Effective mass along ∇z from the ground state's density, in a hexagonal lattice with space group P3

In the infinite continuum, H = −∇² + (∇²√ρ)/√ρ has ground state √ρ, where

ρ = 1 − 0.35 C₁ − 0.2 C₂ − 0.1 C₃
C₁ = cos z
C₂ = sin(x + z) − sin(y − z) − sin(x − y − z)
C₃ = sin(2x − y) − sin(x − 2y) − sin(x + y)

The coordinates are the phases of the reciprocal basis vectors, in which ∇² = ∂x² + ∂x∂y + ∂y² + 0.5∂z². For small k along ∇z the lowest band is φ|k|². Bound φ = m/m*, which is also a mean-field condensate's superfluid fraction at this density.

Bounds are rounded outwards (lower ones down, upper ones up). Percentages come from the printed numbers.

For periodic u, the state √ρ exp(iκ(z + u)) has energy κ²J, where J = ⟨ρ|∇(z + u)|²⟩ is a mean over the cell. The best u is exact to order κ², so φ = min J/0.5. Subdividing the cell proves 0.08 ≤ ρ ≤ 1.92, so φ ≥ 0.08. By Cauchy–Schwarz, any conserved current also gives a lower bound. A uniform one gives φ ≥ 1/⟨1/ρ⟩ ≥ 0.81, and straight streamlines (Leggett) the mean of each line's harmonic mean, φ ≥ 0.85. At fixed z, ρ averages to 1 − 0.35 cos z, so the best u(z) gives the harmonic mean of that, φ ≤ 0.937.

Any u has a residual r = ∇·ρ∇(z + u), and correcting it would lower J by exactly ⟨r (−∇·ρ∇)⁻¹ r⟩. Replacing ρ there by its extremes puts the minimum between J − R/0.08 and J − R/1.92, where R = ⟨r (−∇²)⁻¹ r⟩. These eleven waves are needed, with −∇²f = tf:

wave | t | mean square
f₁ = sin z | 0.5 | 1/2
f₂ = cos(x + z) + cos(y − z) + cos(x − y − z) | 1.5 | 3/2
f₃ = cos x + cos y + cos(x − y) | 1 | 3/2
f₄ = sin 2z | 2 | 1/2
f₅ = cos(x + 2z) + cos(y − 2z) + cos(x − y − 2z) | 3 | 3/2
f₆ = sin(x − 2z) − sin(y + 2z) − sin(x − y + 2z) | 3 | 3/2
f₇ = cos(2x − y + z) + cos(x − 2y − z) + cos(x + y − z) | 3.5 | 3/2
f₈ = cos(2x − y − z) + cos(x − 2y + z) + cos(x + y + z) | 3.5 | 3/2
f₉ = sin(2x + 2z) − sin(2y − 2z) − sin(2x − 2y − 2z) | 6 | 3/2
f₁₀ = sin(3x − y + z) − sin(2x − 3y − z) − sin(x + 2y − z) | 7.5 | 3/2
f₁₁ = sin(3x − 2y − z) − sin(2x + y + z) − sin(x − 3y + z) | 7.5 | 3/2

∇z·∇C₁ = −0.5 f₁, ∇z·∇C₂ = 0.5 f₂ and ∇z·∇C₃ = 0. So u = 0 has r = 0.175 f₁ − 0.1 f₂ and R = 0.175²×(1/2)/0.5 + 0.1²×(3/2)/1.5 ≈ 0.04063, giving −0.016 ≤ φ ≤ 0.958, which gains nothing from below. Next vary u in f₁ and f₂.

−∇·(C₁∇f₁) = (1/2) f₄
−∇·(C₂∇f₁) = −(1/2) f₅
−∇·(C₃∇f₁) = −(1/4) f₇ + (1/4) f₈
−∇·(C₁∇f₂) = (1/2) f₃ + f₅
−∇·(C₂∇f₂) = −(3/2) f₆ + (3/2) f₉
−∇·(C₃∇f₂) = (3/2) f₁₀ + (3/2) f₁₁

With coefficients c₁ and c₂, J = 0.5 − 0.175 c₁ + 0.3 c₂ + 0.25 c₁² + 2.25 c₂². Near its minimum, u = 0.35 f₁ − 0.07 f₂ has J ≈ 0.4594 and
r = 0.005 f₂ − 0.01225 f₃ + 0.06125 f₄ − 0.0595 f₅ + 0.021 f₆ − 0.00875 f₇ + 0.00875 f₈ − 0.021 f₉ − 0.0105 f₁₀ − 0.0105 f₁₁.
Then R ≈ 0.00340 (its largest parts being 52% from f₅, 28% from f₄ and 6.6% from f₃), so 0.833 ≤ φ ≤ 0.916. The best u has the symmetry of ∇z·∇ρ, and all such waves up to a cutoff give:

symmetrized waves in u | J/0.5 ≤ | φ ≥ | φ ≤ | width/(1 − φ) | time
8 with t ≤ 1.5 | 0.919 | 0.841 | 0.916 | 84% | 1 ms
20 with t ≤ 3.5 | 0.912 | 0.897 | 0.912 | 17% | 1 ms
56 with t ≤ 7.5 | 0.9108 | 0.9069 | 0.9106 | 4.1% | 2 ms
128 with t ≤ 13.5 | 0.91031 | 0.90975 | 0.91028 | 0.59% | 3 ms
292 with t ≤ 25 | 0.910232 | 0.910159 | 0.910229 | 0.078% | 7 ms
430 with t ≤ 31.5 | 0.910224 | 0.910198 | 0.910223 | 0.028% | 13 ms

So 1.098631 ≤ m*/m ≤ 1.098663. Second order in ρ − 1 gives 1 − 0.04063/0.5, which is provably too high, by about 9.5% of 1 − φ. Along ∇x, φ lies in [0.9684, 0.9695], so that direction is lighter.

Changing the modulation gives:

ρ | second order | certified φ
1 − 0.175 C₁ − 0.1 C₂ − 0.05 C₃ | 0.9797 | [0.9792, 0.9793]
1 − 0.2 C₂ − 0.1 C₃ | 0.9800 | [0.9792, 0.9793]
1 − 0.35 C₁ − 0.1 C₃ | 0.9388 | [0.9365, 0.9366]
1 − 0.35 C₁ − 0.2 C₂ | 0.9188 | [0.9106, 0.9107]